Bose–Bose mixture on the dimerized chain at filling 1 + 1

Each site of the infinite dimerized chain (odd and even bonds alternate) holds any number of bosons a and b, with n = n_a + n_b. A site has 1 odd bond and 1 even bond.
H = −Σ_odd K_ij − ½ Σ_even K_ij + Σ u_i, with K_ij = a_i†a_j + b_i†b_j + h.c. and u = 2n_a(n_a − 1) + 4n_b(n_b − 1) + 8n_a n_b.
Bound e, the lowest energy per site at mean density ⟨n_a⟩ = 1 and ⟨n_b⟩ = 1.

Bounds and percentage ranges are rounded outwards (lower ends down, upper ends up). Gaps and other percentages come from the printed numbers.

Anderson's bound writes H as a sum of overlapping cluster Hamiltonians h, each at least its lowest level. A chemical potential handles the density: replacing u by v = u − 6.35n_a − 8.74n_b shifts e by −15.09. Each h conserves N = Σ n, so small N can be diagonalized (levels at or near the minimum are rounded down, to certified floors). For the tail of large N, h is bounded by a sum of one-site floors, since ±K_ij ≤ n_i + n_j, and minimizing over the composition gives u ≥ 2n² − 2n_a − 4n_b. Of the coefficients of n_a and n_b, the lower is used for n.
An odd bond has h = −K₁₂ + (2/3)(v₁ + v₂). On |ab, ab⟩, |a², b²⟩, |ab², a⟩, |a²b, b⟩, |a²b², 0⟩ (symmetrized) it is [−709/75, 0, −2, −2, 0; 0, −12.12, −√2, −√2, 0; −2, −√2, −4.12, 0, −√2; −2, −√2, 0, −509/75, −√2; 0, 0, −√2, −√2, 691/75]. For N = 0…8 the lowest levels, with their (N_a, N_b), are 0, −6.827 (0, 1), −12.32 (0, 2), −14.379 (0, 3), −14.379 (0, 4), −14.3916 (5, 0), −13.41 (6, 0), −11.099 (7, 0), −7.474 (8, 0), and none is below −2.522 from there to N = 12. For whole n the floor is (4/3)n² − (712/75)n ≥ 8n − 57.12 on each end, so h ≥ 8N − 114.24, which is at least −10.24 from N = 13 on.
An even bond has 1/2 times the h of an odd bond.
So e ≥ 15.09 + 1/2 × (−14.3916) + 1/2 × (−7.1958) ≥ 4.296.

For the star of bonds around a site, let h be 0.59u − 3.92n_a − 5.35n_b at the centre, plus 0.3u − 1.99n_a − 2.73n_b − 0.5K for its odd neighbour, plus 0.11u − 0.76n_a − 1.03n_b − 0.25K for its even neighbour. For N = 0…8 the lowest levels, with their (N_a, N_b), are 0, −5.456 (0, 1), −8.402 (0, 2), −9.865 (0, 3), −10.909 (0, 4), −11.3301 (0, 5), −11.324 (0, 6), −11.3294 (7, 0), −11.321 (8, 0), and none is below −11.028 from there to N = 21. For whole n the floor is 1.18n² − 8.46n ≥ 3n − 27.8 on the centre, 0.6n² − 4.43n ≥ 3n − 22.98 on one tip and 0.22n² − 1.72n ≥ 3n − 25.3 on one tip, so h ≥ 3N − 76.08, which is at least −10.08 from N = 22 on. The stars add up to H with u replaced by u − 6.67n_a − 9.11n_b, so e ≥ 15.78 − 11.3301 ≥ 4.449.

Trial states bound e from above. The best Gutzwiller product of one-site states that was found without phase separation has probabilities P(0), P(1), … ≈ 0.002, 0.180, 0.645, 0.162, 0.011, <0.001, … with |⟨a⟩| = 0.68 and |⟨b⟩| = 0.61. From its unrounded amplitudes, on-site energy 6.8244 and hopping −1.2508 give e ≤ 5.574. Products of clusters of 2 sites, holding all the odd bonds, give 4.943. Matrix-product states of bond dimension 2, 4 and 8 give 5.401, 4.658 and 4.657. Separating the species, each at density 2, in a matrix-product state, gives 1/2 × 2.530 + 1/2 × 7.133, or e ≤ 4.832.

In the table, a cluster's bonds first have equal weights within a class, each with its share of its ends. Then each u, n_a, n_b and bond gets its own weight. The chemical potential is optimized for every entry. Sectors up to the listed N are certified one by one, on symmetric states, which hold the lowest level by Perron–Frobenius. Gaps from the reweighted bounds to 4.657 are relative to T = 2.16, the size of the hopping energy in the matrix-product state.
clusters | sites | N ≤ | states in the largest sector | e ≥ (equal) | e ≥ (reweighted) | gap | seconds
bonds | 2, 2 | 18 | 50 | 4.301 | 4.301 | 16% | 1
stars | 3 | 25 | 9555 | 4.439 | 4.451 | 9.5% | 62

Once averaged over the lattice's symmetries, a state has the same ⟨n⟩, ⟨u⟩ and ⟨K⟩ throughout each class, and reweighting exploits that. The optimum of the equally weighted stars has these uncertified averages:
part | averages | its best share of the class's u or K
α: 1 site of degree 2 | ⟨n⟩ = 2.03, ⟨u⟩ = 7.03 | 0.59
β: 1 site of degree 1 | ⟨n⟩ = 2.01, ⟨u⟩ = 6.85 | 0.30
γ: 1 site of degree 1 | ⟨n⟩ = 1.90, ⟨u⟩ = 5.78 | 0.11
1 odd bond α–β | ⟨K⟩ = 3.19 | 1.00
1 even bond α–γ | ⟨K⟩ = 2.91 | 1.00
After reweighting, ⟨u⟩ = 6.76 on sites, ⟨K⟩ = 3.12 on odd bonds and ⟨K⟩ = 2.98 on even bonds. Leaving the weights of n or of u unoptimized gives 4.445 or 4.444. With all weights free, also making equivalent sites agree on every P(n) up to n = 5 gives 4.453. At the reweighted optimum (4.451) the 3-site cluster has N = 5, 6 and 7 with weights 0.43, 0.14 and 0.43, and P(n) ≈ 0.003, 0.203, 0.600, 0.178, 0.016, <0.001, … on a site of degree 2, against 0.003, 0.217, 0.577, 0.181, 0.021, 0.001, <0.001, … in the matrix-product state. Thus 4.453 ≤ e ≤ 4.657, and the Gutzwiller bound is too high by 42% to 52% of T.

With the hopping scaled by s, using reweighted bonds:
s | e ≥ | Gutzwiller e ≤
1/4 | 5.851 | 6.001
1/2 | 5.468 | 5.986
3/4 | 4.904 | 5.838
5/4 | 3.672 | 5.219
3/2 | 3.023 | 4.791
2 | 1.683 | 3.787
As e is concave in s, the true hopping energy at s = 1 is at least (1.683 − 4.657)/1 = −2.974 and at most (4.657 − 5.468)/0.5 = −1.622.